A particle in a wavy disc with the harmonics 3 and 5

A hard wall follows (0.8ρ cos t, ρ sin t), with ρ = 1 + 0.05 cos 3t − 0.1 cos 5t. Bound the lowest eigenvalue λ of the continuum −∇² inside.

Bounds, including those on the sums u and v, are rounded outwards (lower ones down, upper ones up). Percentages come from the printed bounds.

The area is 0.805π, so Faber–Krahn gives λ ≥ 7.184. In polar coordinates, these two sums solve −∇²ψ = k²ψ exactly, for k = 2.71 and 2.87:

u = J₀(2.71r) + 0.02 J₁(2.71r) cos θ − 0.32 J₂(2.71r) cos 2θ − 0.04 J₃(2.71r) cos 3θ + 0.01 J₄(2.71r) cos 4θ − 7.1 J₅(2.71r) cos 5θ
v = J₀(2.87r) + 0.03 J₁(2.87r) cos θ − 0.18 J₂(2.87r) cos 2θ − 0.08 J₃(2.87r) cos 3θ − 0.1 J₄(2.87r) cos 4θ − 4.9 J₅(2.87r) cos 5θ

Along the part of the wall that symmetry doesn't repeat, with each term rounded to four decimals and left out if that gives zero:

t | r, θ | u on the wall | v on the wall
0° | 0.760, 0.0° | 0.1896 + 0.0114 − 0.1171 − 0.0055 + 0.0004 − 0.0573 = 0.0215 | 0.1208 + 0.0168 − 0.0704 − 0.0127 − 0.0046 − 0.0515 = −0.0016
15° | 0.823, 18.5° | 0.0941 + 0.0105 − 0.1024 − 0.0038 + 0.0001 + 0.0037 = 0.0022 | 0.0229 + 0.0150 − 0.0610 − 0.0086 − 0.0017 + 0.0033 = −0.0301
30° | 0.928, 35.8° | −0.0563 + 0.0080 − 0.0452 + 0.0026 − 0.0006 + 0.1424 = 0.0509 | −0.1266 + 0.0110 − 0.0264 + 0.0059 + 0.0073 + 0.1266 = −0.0022
45° | 0.938, 51.3° | −0.0684 + 0.0061 + 0.0317 + 0.0081 − 0.0007 + 0.0342 = 0.0110 | −0.1384 + 0.0083 + 0.0185 + 0.0181 + 0.0085 + 0.0304 = −0.0546
60° | 0.859, 65.2° | 0.0412 + 0.0045 + 0.0869 + 0.0071 − 0.0001 − 0.0831 = 0.0565 | −0.0303 + 0.0064 + 0.0515 + 0.0162 + 0.0011 − 0.0743 = −0.0294
75° | 0.858, 77.9° | 0.0427 + 0.0022 + 0.1221 + 0.0044 + 0.0004 − 0.0868 = 0.0850 | −0.0289 + 0.0032 + 0.0723 + 0.0099 − 0.0046 − 0.0775 = −0.0256
90° | 1.000, 90.0° | −0.1469 + 0.1506 + 0.0010 = 0.0047 | −0.2129 + 0.0867 − 0.0115 = −0.1377
105° | 1.118, 102.1° | −0.2702 − 0.0014 + 0.1420 − 0.0074 + 0.0009 + 0.2774 = 0.1413 | −0.3226 − 0.0016 + 0.0793 − 0.0163 − 0.0107 + 0.2427 = −0.0292
120° | 1.049, 114.8° | −0.2026 − 0.0033 + 0.0997 − 0.0108 − 0.0002 + 0.2019 = 0.0847 | −0.2640 − 0.0042 + 0.0567 − 0.0240 + 0.0021 + 0.1777 = −0.0557
135° | 0.874, 128.7° | 0.0197 − 0.0066 + 0.0299 − 0.0069 − 0.0006 − 0.0249 = 0.0106 | −0.0519 − 0.0093 + 0.0177 − 0.0157 + 0.0067 − 0.0223 = −0.0748
150° | 0.780, 144.2° | 0.1581 − 0.0092 − 0.0381 − 0.0018 − 0.0003 − 0.0648 = 0.0439 | 0.0884 − 0.0134 − 0.0228 − 0.0041 + 0.0041 − 0.0582 = −0.0060
165° | 0.807, 161.5° | 0.1173 − 0.0106 − 0.1003 + 0.0036 + 0.0001 − 0.0034 = 0.0067 | 0.0465 − 0.0153 − 0.0599 + 0.0083 − 0.0016 − 0.0031 = −0.0251
180° | 0.840, 180.0° | 0.0683 − 0.0109 − 0.1311 + 0.0070 + 0.0005 + 0.0908 = 0.0246 | −0.0031 − 0.0155 − 0.0779 + 0.0160 − 0.0065 + 0.0812 = −0.0058

A fine grid with a bound on the second derivative proves u ≥ 0.0021 and v ≤ −0.0012 on the whole wall. As v(0) = 1, a nodal domain of v lies inside, so λ ≤ 2.87² = 8.2369. If u were negative somewhere inside, that nodal domain would have the level 2.71², and so by Faber–Krahn an area of at least 0.7874π. For r ≤ 0.15, |Jₘ(x)| ≤ (x/2)ᵐ/m! gives u ≥ J₀(0.4065) − 0.011 > 0. The remaining area 0.7825π is too small. So u is positive, and by Barta λ ≥ 2.71² = 7.3441. Linear programs for the coefficients, which must leave a margin for the gaps in the grid, give:

highest order | lower | upper | gap/upper | time
0 | 4.6 | 10.1 | 54% | 0.1 s
1 | 4.93 | 9.75 | 49% | 0.2 s
2 | 6.17 | 9.10 | 32% | 0.2 s
4 | 6.18 | 9.09 | 32% | 0.4 s
7 | 7.39 | 8.17 | 9.5% | 0.7 s
11 | 7.60 | 7.97 | 4.6% | 1.0 s
17 | 7.69 | 7.87 | 2.3% | 1.4 s

The best lower bound, 7.69, beats Faber–Krahn by 7.0%.